What does it cost to align the spins of Zr¹⁷⁺?

Zr¹⁷⁺ (vanadium-like zirconium) has 23 electrons and a fixed nucleus, with H = Σᵢ(−½∇ᵢ² − 40/rᵢ) + W (continuum, nonrelativistic, atomic units), where W sums 1/rᵢⱼ over 253 pairs. Bound the lowest energy E(S) at total spin S = 1/2, 5/2, 7/2, 11/2, 13/2, 15/2, 17/2, 21/2 and 23/2, and compare it with the ground state's, E₀.

Bounds, including those on the percentage cost of full polarization, are rounded outwards (lower ones down, upper ones up). Gaps and percentages come from the printed numbers.

The Hartree–Fock determinant [Ar] 3d⁵ ⁶S gives E₀ ≤ −3396.6. A multiplet of spin S or more has a component with 23/2 + S electrons up and 23/2 − S down, which fill levels separately. Without W, shell n holds n² of each at −800/n²:

S | up, by shell | down, by shell | Σ 1/(2n²) | E(S) ≥
1/2 | 1 + 4 + 7 | 1 + 4 + 6 | 49/18 | −4355.6
5/2 | 1 + 4 + 9 | 1 + 4 + 4 | 49/18 | −4355.6
7/2 | 1 + 4 + 9 + 1 | 1 + 4 + 3 | 259/96 | −4316.7
11/2 | 1 + 4 + 9 + 3 | 1 + 4 + 1 | 763/288 | −4238.9
13/2 | 1 + 4 + 9 + 4 | 1 + 4 | 21/8 | −4200.0
15/2 | 1 + 4 + 9 + 5 | 1 + 3 | 81/32 | −4050.0
17/2 | 1 + 4 + 9 + 6 | 1 + 2 | 39/16 | −3900.0
21/2 | 1 + 4 + 9 + 8 | 1 | 9/4 | −3600.0
23/2 | 1 + 4 + 9 + 9 | 0 | 57/32 | −2850.0

This already excludes S = 23/2 for the ground state. Smearing the 23 electrons to Gaussians of width s lowers their repulsion, and their difference from a screening charge (charges q shaped like exp(−r²/a²)) has a positive Coulomb energy. Dropping that square gives Onsager's inequality W ≥ Σᵢu(rᵢ) − D, with u(r) = maxₛ[Σq erf(r/√(a² + s²))/r − 1/(√(2π)s)] and D = ΣΣqq′/√(π(a² + a′²)). That leaves independent electrons, whose lowest levels we add up. In −½∇² − 40/r + u with no condition on the spin, (q, a) = (1.9, 0.04), (6.9, 0.12), (14.1, 0.37) gives D ≤ 889.06 and, per electron, the lower bounds 1s² −674.08, 2s² −112.06, 2p⁶ −105.47, 3s² −33.67, 3p⁶ −31.11, 3d⁵ −26.49, so E₀ ≥ −2591.55 − 889.06 ≥ −3480.7.

Refitting the screening for each S, and taking a determinant of that spin, brackets each excitation energy:

S | determinant | E(S) ≤ | E(S) ≥ | E(S) − E₀
1/2 | [Ar] 3d⁵ | −3395.9 | −3480.7 | 0 to 84.8
5/2 | [Ar] 3d⁵ | −3396.6 | −3480.7 | 0 to 84.1
7/2 | [Ne] 3s² 3p⁵ 3d⁵ 4s | −3382.1 | −3464.7 | 0 to 98.6
11/2 | [Ne] 3s² 3p³ 3d⁵ 4s 4p² | −3350.8 | −3429.4 | 0 to 129.9
13/2 | [Ne] 3s 3p³ 3d⁵ 4s 4p³ | −3332.4 | −3408.7 | 0 to 148.3
15/2 | 1s² 2s² 2p⁵ 3s 3p³ 3d⁵ 4s 4p³ 4d | −3239.8 | −3311.0 | 85.6 to 240.9
17/2 | 1s² 2s² 2p⁴ 3s 3p³ 3d⁵ 4s 4p³ 4d² | −3144.4 | −3210.0 | 186.6 to 336.3
21/2 | 1s² 2s 2p³ 3s 3p³ 3d⁵ 4s 4p³ 4d⁴ | −2939.7 | −2993.5 | 403.1 to 541.0
23/2 | 1s 2s 2p³ 3s 3p³ 3d⁵ 4s 4p³ 4d⁵ | −2260.7 | −2300.2 | 1096.4 to 1220.0

Here are the certificates for four of these rows. For S = 13/2, (q, a) = (1.7, 0.038), (5.8, 0.11), (9.1, 0.28), (6.3, 0.71) and D ≤ 807.13 (the unrounded sum of self-energies near 30.3, 122, 118, 22.3 and cross terms near 95.6, 61.8, 17.0, 198, 57.4, 84.8). For S = 15/2, (q, a) = (1.7, 0.038), (5.2, 0.11), (9, 0.28), (7.1, 0.72) and D ≤ 763.52 (the unrounded sum of self-energies near 30.3, 98.1, 115, 27.9 and cross terms near 85.7, 61.1, 18.9, 176, 57.2, 93.3). For S = 21/2, (q, a) = (1.6, 0.039), (3, 0.1), (8.3, 0.27), (10, 0.7) and D ≤ 622.31 (the unrounded sum of self-energies near 26.2, 35.9, 102, 57.0 and cross terms near 50.5, 54.9, 25.8, 97.6, 47.9, 125). For S = 23/2, (q, a) = (1.1, 0.051), (3.1, 0.12), (7.8, 0.27), (11, 0.69) and D ≤ 563.70 (the unrounded sum of self-energies near 9.47, 31.9, 89.9, 70.0 and cross terms near 29.5, 35.2, 19.7, 92.3, 54.9, 131). Lower bounds on the filled levels:

subshell | S = 13/2 | S = 15/2 | S = 21/2 | S = 23/2
1s | 1↑ 1↓ −679.26 | 1↑ 1↓ −684.20 | 1↑ 1↓ −701.42 | 1↑ −716.28
2s | 1↑ 1↓ −116.48 | 1↑ 1↓ −119.26 | 1↑ −129.23 | 1↑ −133.70
2p | 3↑ 3↓ −110.05 | 3↑ 2↓ −113.23 | 3↑ −124.49 | 3↑ −130.08
3s | 1↑ −36.51 | 1↑ −37.42 | 1↑ −41.10 | 1↑ −42.32
3p | 3↑ −34.03 | 3↑ −35.03 | 3↑ −39.04 | 3↑ −40.46
3d | 5↑ −29.64 | 5↑ −30.78 | 5↑ −35.38 | 5↑ −36.78
4s | 1↑ −16.47 | 1↑ −16.70 | 1↑ −17.90 | 1↑ −18.19
4p | 3↑ −15.48 | 3↑ −15.73 | 3↑ −16.99 | 3↑ −17.33
4d | empty | 1↑ −14.07 | 4↑ −15.40 | 5↑ −15.70

So E(13/2) ≥ −2601.49 − 807.13 ≥ −3408.7, E(15/2) ≥ −2547.44 − 763.52 ≥ −3311.0, E(21/2) ≥ −2371.13 − 622.31 ≥ −2993.5 and E(23/2) ≥ −1736.50 − 563.70 ≥ −2300.2. As −3311.0 > −3396.6, every ground state of Zr¹⁷⁺ has S ≤ 13/2. S = 13/2 is not excluded: its determinant is 64.2 above the best one, but its gap is 76.3. Between neighbouring rows the bounds prove E(13/2) < E(15/2), E(15/2) < E(17/2), E(17/2) < E(21/2) and E(21/2) < E(23/2).

Each gap, split by evaluating the steps in the determinant, against its exchange energy X (uncertified):

S | gap | smearing loss | dropped square | the rest | X | gap/X
1/2 | 84.8 | 38.1 | 45.6 | 1.1 | 93.7 | 0.91
5/2 | 84.1 | 37.7 | 45.5 | 0.9 | 94.4 | 0.89
7/2 | 82.6 | 36.8 | 44.7 | 1.1 | 93.3 | 0.89
11/2 | 78.6 | 34.8 | 43.0 | 0.8 | 92.1 | 0.85
13/2 | 76.3 | 33.7 | 41.7 | 0.9 | 92.3 | 0.83
15/2 | 71.2 | 31.3 | 39.2 | 0.7 | 88.8 | 0.80
17/2 | 65.6 | 28.8 | 36.1 | 0.7 | 86.0 | 0.76
21/2 | 53.8 | 23.3 | 29.9 | 0.6 | 83.0 | 0.65
23/2 | 39.5 | 14.7 | 24.3 | 0.5 | 74.1 | 0.53

From S = 1/2 to 23/2 the antiparallel pairs, which no Fermi hole keeps apart, go from 132 to 0, and the smearing loss from 41% to 20% of X. Full polarization costs between 32.2% and 35.1% of the total binding energy.